Pairing of 9 active electrons in levels of a ring: quasi-spin bounds

Above six frozen levels, the model keeps four levels (m=±6, m=±7, m=±8, m=±9) at ε = 0, 13, 28, 45 (in model units), with room for 2, 2, 2, 2 time-reversed pairs. Of the 9 electrons, one in m=±7 stays unpaired (seniority 1), and its fixed energy 13 is left out. With p_j pairs in level j, and S₊ = Σ S_j₊ creating a pair in any state,
H = 26 p₂ + 56 p₃ + 90 p₄ − G S₊S₋, G = 10.
Bound the lowest energy E in this sector.

Bounds are rounded outwards (lower ones down, upper ones up), and the terms that go into them to the safe side. Gaps come from the printed numbers, unless stated otherwise.

Blocking leaves Ω = 2, 1, 2, 2 places for 4 pairs. The levels are quasi-spins 1, 1/2, 1, 1, with S_j₊S_j₋ = p_j(Ω_j − p_j + 1). The Fermi sea p = (2, 1, 1, 0) gives E ≤ 82 − 10·(2·1 + 1·1 + 1·2) = 32. The total quasi-spin is ≤ 7/2, so its Casimir gives S₊S₋ ≤ 4·4 = 16 and E ≥ 82 − 10·16 = −78. The state φ that attains 16 fills each level to 4/7, and has energy (4/7)·318 − 160 ≤ 21.8.

Cauchy–Schwarz. Here the hole ordering S₊S₋ = S₋S₊ + 1 does better. With weights w = 0.22, 0.16, 0.31, 0.31 of sum 1, S₋S₊ ≤ Σ S_j₋S_j₊/w_j, so H ≥ Σ f_j(p_j) − 10 with convex f_j:
f₁ = −(10/0.22)(p + 1)(2 − p), increments 0, 90.9
f₂ = 26 p − (10/0.16)(p + 1)(1 − p), increments 88.5
f₃ = 56 p − (10/0.31)(p + 1)(2 − p), increments 56.0, 120.5
f₄ = 90 p − (10/0.31)(p + 1)(2 − p), increments 90.0, 154.5
The 4 smallest increments end at 90.0 (next: 90.9) and give p = (1, 1, 1, 1), so E ≥ −90.91 + 26 − 8.52 + 25.48 − 10 ≥ −58.0.

Schur complement. The state φ draws 4 of 7 places without replacement, so its energy variance is (4·3/6)·[23148/7 − (318/7)²] ≤ 2486.21. Orthogonal to φ the quasi-spin is ≤ 5/2, so S₊S₋ ≤ 3·3 and H ≥ 82 − 10·9 = −8. With φ's energy rounded down, the lower root of (21.71 − E)(−8 − E) = 2486.21 gives E ≥ −45.2.

Two-level pieces. Write H as a sum of three pieces, each with one step of the spectrum and a share of G, so that E is at least the sum of their minima. With q pairs above level k, a piece is tridiagonal in q, for two quasi-spins that Perron–Frobenius makes maximal.
k | piece | quasi-spins | q | lowest ≥
1 | 26 q − 2.1 S₊S₋ | 1, 5/2 | 2 to 4 | 27.92
2 | 30 q − 3.9 S₊S₋ | 3/2, 2 | 1 to 4 | −8.77
3 | 34 q − 4 S₊S₋ | 5/2, 1 | 0 to 2 | −41.40
Piece 1 has diagonal (31, 54.9, 87.2) and off-diagonal −2.1·(√18, 4). Shifted by −27.92, its pivots are 3.08, 1.21, 0.83 > 0.
Piece 2 has diagonal (2.7, 21, 54.9, 104.4) and off-diagonal −3.9·(√18, √24, √12). Shifted by 8.77, its pivots are 11.5, 5.90, 1.81, 12 > 0.
Piece 3 has diagonal (−32, −10, 28) and off-diagonal −4·(4, √18). Shifted by 41.40, its pivots are 9.40, 4.17, 0.27 > 0.
Summing all three, E ≥ −22.3.

Barta. No off-diagonal element of H is positive, so E is at least the least local energy Hψ/ψ of any ψ > 0. With the amplitude Π x_j^p_j on each placement of the 4 pairs, Hψ/ψ = Σ 2ε_j p_j − G[4 + (Σ p_j/x_j)(Σ (Ω_j − p_j) x_j)]. For x = 1, 0.799, 0.572, 0.323, the five lowest of the 13 fillings p and the highest are
(0, 0, 2, 2): 292 − 10·(4 + 9.689·2.799) ≥ −19.2
(2, 0, 0, 2): 180 − 10·(4 + 8.192·1.943) ≥ −19.2
(2, 1, 1, 0): 82 − 10·(4 + 5·1.218) ≥ −18.9
(2, 1, 0, 1): 116 − 10·(4 + 6.348·1.467) ≥ −17.2
(1, 0, 1, 2): 236 − 10·(4 + 8.941·2.371) ≥ −16.0
(0, 1, 2, 1): 228 − 10·(4 + 7.845·2.323) ≥ 5.7
So E ≥ −19.2.

The projected BCS state (S₁₊ + 0.74 S₂₊ + 0.46 S₃₊ + 0.28 S₄₊)⁴|blocked⟩/4! has a squared norm of about 0.588, the t⁴ coefficient of (1 + t)² (1 + 0.5476 t) (1 + 0.2116 t)² (1 + 0.0784 t)². It has ⟨p⟩ ≈ 1.73, 0.767, 1.02, 0.480 and, from unrounded values, Σ 2ε_j⟨p_j⟩ ≤ 120.42 and ⟨S₊S₋⟩ ≥ 13.1821, so E ≤ 120.42 − 10·13.1821 ≤ −11.40. Barta's least and greatest local energies Hψ/ψ for a converged ψ > 0 (13 components, 10 ms) give −11.56 ≤ E ≤ −11.55, with ⟨p⟩ ≈ 1.73, 0.770, 1.03, 0.464. That upper bound is a gain of 43.55 on the sea, of which this projected state misses 0.34%.

The column G = 10 gives the gap from each lower bound above to −11.55, as a share of that gain. The other two use their own gains, and retuned, unrounded bounds.
method | G = 2.5 | G = 10 | G = 40 | time
Casimir | 1042% | 153% | 26% | <1 ms
Cauchy–Schwarz | 444% | 107% | 69% | 30 ms
Schur | 1291% | 77% | 1.2% | <1 ms
two-level pieces | 235% | 25% | 1.0% | 20 ms
Barta | 111% | 18% | 0.91% | 30 ms